Temple and Schur bounds for Mn₃Cr as a butterfly

Site 1 is Cr³⁺ (s = 3/2); sites 2, 3, 4 are Mn²⁺ (s = 5/2). H = Σ J Sᵢ·Sⱼ over 5 bonds (model values, cm⁻¹):
J = 14 on 1–3
J = 12 on 1–4
J = 4 on 1–2
J = 3 on 2–3, 2–4
Bound E(S), the lowest energy of total spin S, and find the ground state's spin.

Bounds are rounded outwards (lower ones down, upper ones up), and the squared elements w and the terms of Schur's sum are rounded up. Errors and differences come from the printed numbers.

With S(…) summing spins, H is H₀ = 12 S₁·S(3,4) + 3 S(1,3,4)·S₂ plus V = S₁·S₂ + 2 S₁·S₃. If S(3,4) and S(1,3,4) have spins a and b, H₀ has Kambe's levels ε = −6 a(a+1) + 4.5 b(b+1) + 1.5 S(S+1) − 35.625. Piece by piece,
  S₁·S(2,3) ≥ −(3/2)×(5 + 1) = −9
  S₁·S₃ ≥ −(3/2)×(5/2 + 1) = −5.25
Pairs in several pieces get their full J: 2×1 = 2 on 1–3. So V ≥ −9 − 5.25 = −14.25.

By Weyl, a sector's nth level is at least its nth ε − 14.25; ρ is this bound for n = 2. Its first Kambe state has ⟨H⟩ = η ≥ E, where each bond of V adds J × projection factors × the dot product of the groups it joins. V's squared elements w to other states follow from 6j symbols, and only nonzero ones are listed. Temple gives E ≥ η − Σw/(ρ − η) if η < ρ. The Schur complement gives E ≥ L if L < ρ and Σ w/(ε − 14.25 − L) ≤ η − L.

S = 1, 12 multiplets: (a, b) = (5, 7/2) at ε = −141.75, (4, 5/2) at −113.25, (3, 3/2) at −87.75, (4, 7/2) at −81.75, …
  η = −141.75 + 1×(−1/3)×(−45/4) + 2×(1/2)×(−9) = −147, and ρ = −127.5.
  To (4, 7/2) at −81.75: w = 2²×77/48 < 6.417
  Temple: E ≥ −147 − 6.417/19.5 ≥ −147.330.
  Schur: L = −147.126 works, as 6.417/51.126 ≤ 0.1256 ≤ 0.126.

S = 2, 17 multiplets: (a, b) = (5, 7/2) at ε = −135.75, (4, 5/2) at −107.25, (5, 9/2) at −95.25, (3, 3/2) at −81.75, …
  η = −135.75 + 1×(−1/3)×(−37/4) + 2×(1/2)×(−9) = −425/3, between −141.6667 and −141.6666, and ρ = −121.5.
  To (5, 9/2) at −95.25: w < 2.223
  To (4, 7/2) at −75.75: w = 2²×77/48 < 6.417
  Temple: E ≥ −141.6667 − 8.64/20.1666 ≥ −142.096.
  Schur: L = −141.86 works, as 2.223/32.36 + 6.417/51.86 ≤ 0.0687 + 0.1238 = 0.1925 ≤ 0.1933.

Diagonalization certifies −147.104662 ≤ E(1) ≤ −147.104661. Errors from that upper end, relative to η − E ≈ −147 + 147.104661 = 0.104661, with Schur and Ritz keeping the lowest Kambe states exactly:
  Weyl: ≥ −156 (8499%)
  Temple: ≥ −147.330 (215%)
  1 state: ≥ −147.126 (20%), ≤ −147 (100%)
  2 to 3 states: ≥ −147.126 (20%), ≤ −147.000 (100%)
  5 states: ≥ −147.104696 (0.033%), ≤ −147.10436 (0.29%)
  9 states: ≥ −147.104662 (<0.01%), ≤ −147.104660 (<0.01%)
With the true second level, about −117.70, in place of ρ, Temple's formula would give −147 − 6.417/29.3 ≈ −147.219, an error of 109%.

For other spins Weyl gives E(3) ≥ −141 from (5, 7/2), E(0) ≥ −130.5 from (4, 5/2), E(4) ≥ −129 from (5, 7/2), and no less for the rest. So S = 1 is lowest, by between −141.86 + 147.104661 = 5.244661 and −141.6666 + 147.104662 = 5.438062 cm⁻¹.